Four electrons on a sphere around a monopole

Four electrons move on a continuous sphere of radius R = 0.5 bohr, pierced evenly by two flux quanta (all Landau levels, no Zeeman term). In units of R and ħ²/mR², and with kinetic momenta π, H = Σ½πᵢ² + ΣV over six pairs, with V = 0.5/r along the chord r. E is the lowest level with S = 2, L = 2.

Bounds are rounded outwards (lower ones down, upper ones up). Gaps come from the printed numbers.

Shells l = 1, 2, 3, 4, … have energies 0.5, 2.5, 5.5, 9.5, … This symmetry first occurs in the configuration (1)³(2), and has 1, 2, 2, 3, 1, 5, 2, … multiplets at kinetic energies 4, 6, 8, 9, 10, 11, 12, … So r ≤ 2 gives E ≥ 4 + 6 × 0.25 = 5.5.

In Legendre polynomials 1/r = ΣPₖ and r = 4/3 − (4/5)P₁ − (4/21)P₂ − (4/45)P₃ − … By exchange symmetry and angular momentum J, that state and the first of some other symmetries have these numbers of pairs.
pair | J | ⟨1/r⟩ = ⟨P₀⟩ + ⟨P₁⟩ + … | ⟨r⟩ | S = 2, L = 2 | S = 1, L = 0 | S = 1, L = 4 | S = 0, L = 4
(1)², antisymmetric | 1 | 1 − 1/4 − 1/20 = 7/10 | 54/35 | 3 | 3/2 | 3/2 | 3/2
(1)², symmetric | 2 | 1 + 1/4 + 1/100 = 63/50 | 198/175 | 0 | 3/2 | 3/2 | 3/2
(1)(2), antisymmetric | 1 | 1 − 3/10 + 1/10 − 3/35 = 5/7 | 164/105 | 3/5 | 1 | 0 | 0
(1)(2), antisymmetric | 2 | 1 + 1/15 − 1/5 − 1/35 = 88/105 | 416/315 | 1 | 3/2 | 2/3 | 0
(1)(2), antisymmetric | 3 | 1 − 2/15 − 4/35 − 1/245 = 110/147 | 3224/2205 | 7/5 | 0 | 11/6 | 3/2
(1)(2), symmetric | 1 | 1 − 1/5 − 1/5 + 3/35 = 24/35 | 32/21 | 0 | 1/2 | 0 | 0
(1)(2), symmetric | 2 | 1 − 7/30 + 3/10 + 1/35 = 23/21 | 92/63 | 0 | 0 | 0 | 2/3
(1)(2), symmetric | 3 | 1 + 7/15 + 3/35 + 1/245 = 1144/735 | 416/441 | 0 | 0 | 1/2 | 5/6
For S = 2, L = 2, first order is 4 + 0.5 × (2.1000 + 0.4286 + 0.8381 + 1.0476), so E ≤ 6.208. Bazley's V ≥ Π(ΠV⁻¹Π)⁻¹Π, with Π projecting on this configuration, puts 1/⟨r⟩ for ⟨1/r⟩, giving 4 + 0.5 × (1.9444 + 0.3841 + 0.7572 + 0.9575) ≈ 6.022, but the untouched levels start at 6, so only that much is proved.

Projecting V + c on all products under a kinetic cut leaves the others above cut − 6c. For example 1/(V + 3.9) ≈ 0.229 − 0.0208P₁ − 0.0170P₂ − 0.0143P₃ − … Against Rayleigh–Ritz there, relative to the Coulomb shift 2.19:
cut | multiplets | c | lower | upper | gap | time
8 | 3 | 0.3 | 6.124 | 6.204 | 3.7% | 20 ms
11 | 9 | 0.8 | 6.173 | 6.197 | 1.1% | 40 ms
14 | 20 | 1.3 | 6.182 | 6.196 | 0.64% | 80 ms
18 | 42 | 1.9 | 6.1876 | 6.1942 | 0.30% | 0.16 s
23 | 89 | 2.8 | 6.1903 | 6.1938 | 0.16% | 0.42 s
30 | 190 | 3.9 | 6.1914 | 6.1936 | 0.10% | 2.0 s
At the last cut c = 0 would give 6.1856. Altogether 6.1914 ≤ E ≤ 6.1936. In the trial state's main configurations, the projected (and trial) state has weight 0.997 (0.997) in (1)³(2) and 0.001 (0.002) in (1)²(2)², and its pairs average P₁ ≈ −0.187 (−0.187), P₂ ≈ −0.078 (−0.078) and P₃ ≈ −0.011 (−0.011).

The same method encloses those other symmetries' lowest levels.
symmetry | first in | first order | lowest level | against E
S = 1, L = 0 | (1)³(2) | 4 + 0.5 × (1.0500 + 1.8900 + 0.7143 + 1.2571 + 0.3429) ≈ 6.627 | [6.510, 6.567] | 0.3164 to 0.3756 above
S = 1, L = 4 | (1)³(2) | 4 + 0.5 × (1.0500 + 1.8900 + 0.5587 + 1.3719 + 0.7782) ≈ 6.824 | [6.641, 6.711] | 0.4474 to 0.5196 above
S = 0, L = 4 | (1)³(2) | 4 + 0.5 × (1.0500 + 1.8900 + 1.1224 + 0.7302 + 1.2971) ≈ 7.045 | [6.787, 6.878] | 0.5934 to 0.6866 above